The order of the levels of a one-electron model of Na

In the continuum in three dimensions, H = −½∇² + V(r) in atomic units, with V(r) = −(1 + 10/(1 + 2(e^(1.4r) − 1)))/r. The parameters are round model values. A level's label starts with its number of radial nodes plus ℓ + 1. In what order do the bound levels come, as 11 spin-½ particles fill them, and how short a proof does each step have?

Bounds are rounded outwards (lower ones down, upper ones up), and each staircase's heights away from the curve that it bounds, sometimes with an extra margin. Gaps between levels come from the printed numbers.

At a fixed energy ε, w = √r times the radial function obeys w″ = Qw in the variable ln r, with Q = (ℓ + ½)² + 2r²(V − ε). By Sturm's theorem its zeros count the sector's levels below ε, and raising Q can only remove zeros. So a staircase above Q can prove that one level is below ε, and a staircase below Q that the next is above. The table lists consecutive levels from a validated integration, with the running number of states. It then gives the gap to the next level, between the middles of their intervals and relative to the lower one's binding energy, a separating ε, and the fewest steps found for the two staircases, with at most 60 each and round radii.

level | E between | states | gap | ε | steps
1s | −38.57 and −38.56 | 2 | 93% | −13 | 5 + 4
2s | −2.579 and −2.578 | 4 | 39% | −1.9 | 28 + 20
2p | −1.575 and −1.574 | 10 | 86% | −0.6 | 7 + 8
3s | −0.2249 and −0.2248 | 12 | 44% | −0.15 | 14 + 14
3p | −0.1251 and −0.1250 | 18 | 37% | −0.1 | 11 + 15
4s | −0.07834 and −0.07833 | 20 | 28% | −0.063 | 19 + 5
3d | −0.05645 and −0.05644 | 30 | 2.6% | – | none found
4p | −0.05496 and −0.05495 | 36 | 27% | −0.047 | 18 + 26
5s | −0.04005 and −0.04004 | 38 | – | – | –
In this model the 11 particles leave one place free in 3s.

Two of these pairs of staircases are written out below. On a step of height ±k², let a be k times its length in ln r. Then y = w′/w becomes k(y + k tanh a)/(k + y tanh a) for +k², and k(y − k tan a)/(k + y tan a) for −k². A finite first step starts w at y = k, and the last step adds a zero if it's entered with y < −k. A wall is an infinitely high step, which starts w at zero or ends the count. Each row gives the radius where a step ends, its height (proved in interval arithmetic), a, the new y and the zeros so far. The proof itself uses unrounded a and y.

For 3p < −0.1, Q = 2.25 − 2r + 0.2r² − 20r/(2e^(1.4r) − 1), and a staircase above Q must give at least two zeros:
r | height | a | y | zeros
0.105 | 2.26 | – | 1.503 | 0
0.19 | 0.45 | 0.3978 | 0.9511 | 0
0.285 | −0.48 | 0.2809 | 0.5380 | 0
0.41 | −1.18 | 0.3950 | 0.07054 | 0
0.61 | −1.75 | 0.5256 | −0.6758 | 0
3.4 | −2.19 | 2.543 | 0.2551 | 1
6.1 | −2.51 | 0.9260 | −1.525 | 1
7.6 | −1.39 | 0.2592 | −2.798 | 1
9.7 | 1.67 | 0.3153 | −7.085 | 1
15.5 | 19.31 | 2.060 | 5.049 | 2
∞ | wall | – | – | 2

For 4s > −0.1, Q = 0.25 − 2r + 0.2r² − 20r/(2e^(1.4r) − 1), and a staircase below Q must give at most three zeros:
r | height | a | y | zeros
0.0055 | 0.13 | – | 0.3606 | 0
0.0135 | −0.04 | 0.1796 | 0.2443 | 0
0.0225 | −0.22 | 0.2396 | 0.1151 | 0
0.034 | −0.44 | 0.2739 | −0.06795 | 0
0.049 | −0.71 | 0.3079 | −0.3448 | 0
0.072 | −1.09 | 0.4018 | −0.9171 | 0
0.11 | −1.62 | 0.5394 | −2.953 | 0
0.295 | −3.24 | 1.776 | 0.6419 | 1
0.42 | −3.79 | 0.6878 | −0.7534 | 1
2.85 | −4.37 | 4.003 | −5.493 | 2
7.9 | −4.81 | 2.236 | −0.6435 | 3
9.8 | −3.07 | 0.3776 | −1.567 | 3
12.5 | −0.15 | 0.09425 | −2.596 | 3
19 | 6.49 | 1.067 | −2.987 | 3
∞ | 34.44 | – | k ≈ 5.869 | 3

For 4s < −0.063, Q = 0.25 − 2r + 0.126r² − 20r/(2e^(1.4r) − 1), and a staircase above Q must give at least four zeros:
r | height | a | y | zeros
0.0084 | 0.26 | – | 0.5099 | 0
0.0195 | 0.07 | 0.2228 | 0.3992 | 0
0.031 | −0.15 | 0.1795 | 0.2771 | 0
0.047 | −0.38 | 0.2565 | 0.1032 | 0
0.065 | −0.67 | 0.2654 | −0.1153 | 0
0.086 | −0.97 | 0.2757 | −0.4075 | 0
0.12 | −1.29 | 0.3784 | −1.002 | 0
0.33 | −1.74 | 1.334 | 3.009 | 1
0.5 | −3.43 | 0.7695 | 0.4719 | 1
0.83 | −4.02 | 1.016 | −2.003 | 1
2.95 | −4.4 | 2.660 | −0.6052 | 2
6 | −5.03 | 1.592 | 7.654 | 3
9.8 | −7.22 | 1.318 | −0.2293 | 3
11.5 | −6.08 | 0.3944 | −1.306 | 3
13.5 | −3.78 | 0.3117 | −2.467 | 3
15.5 | −0.47 | 0.09471 | −3.847 | 3
19 | 7.74 | 0.5664 | −8.317 | 3
28 | 43.04 | 2.544 | 7.284 | 4
∞ | wall | – | – | 4

For 3d > −0.063, Q = 6.25 − 2r + 0.126r² − 20r/(2e^(1.4r) − 1), and a staircase below Q must give no zeros:
r | height | a | y | zeros
3.1 | 0.85 | – | 0.9220 | 0
4.8 | −0.51 | 0.3122 | 0.4881 | 0
12.5 | −1.69 | 1.244 | −1.589 | 0
17 | 0.93 | 0.2965 | −2.496 | 0
∞ | 8.66 | – | k ≈ 2.943 | 0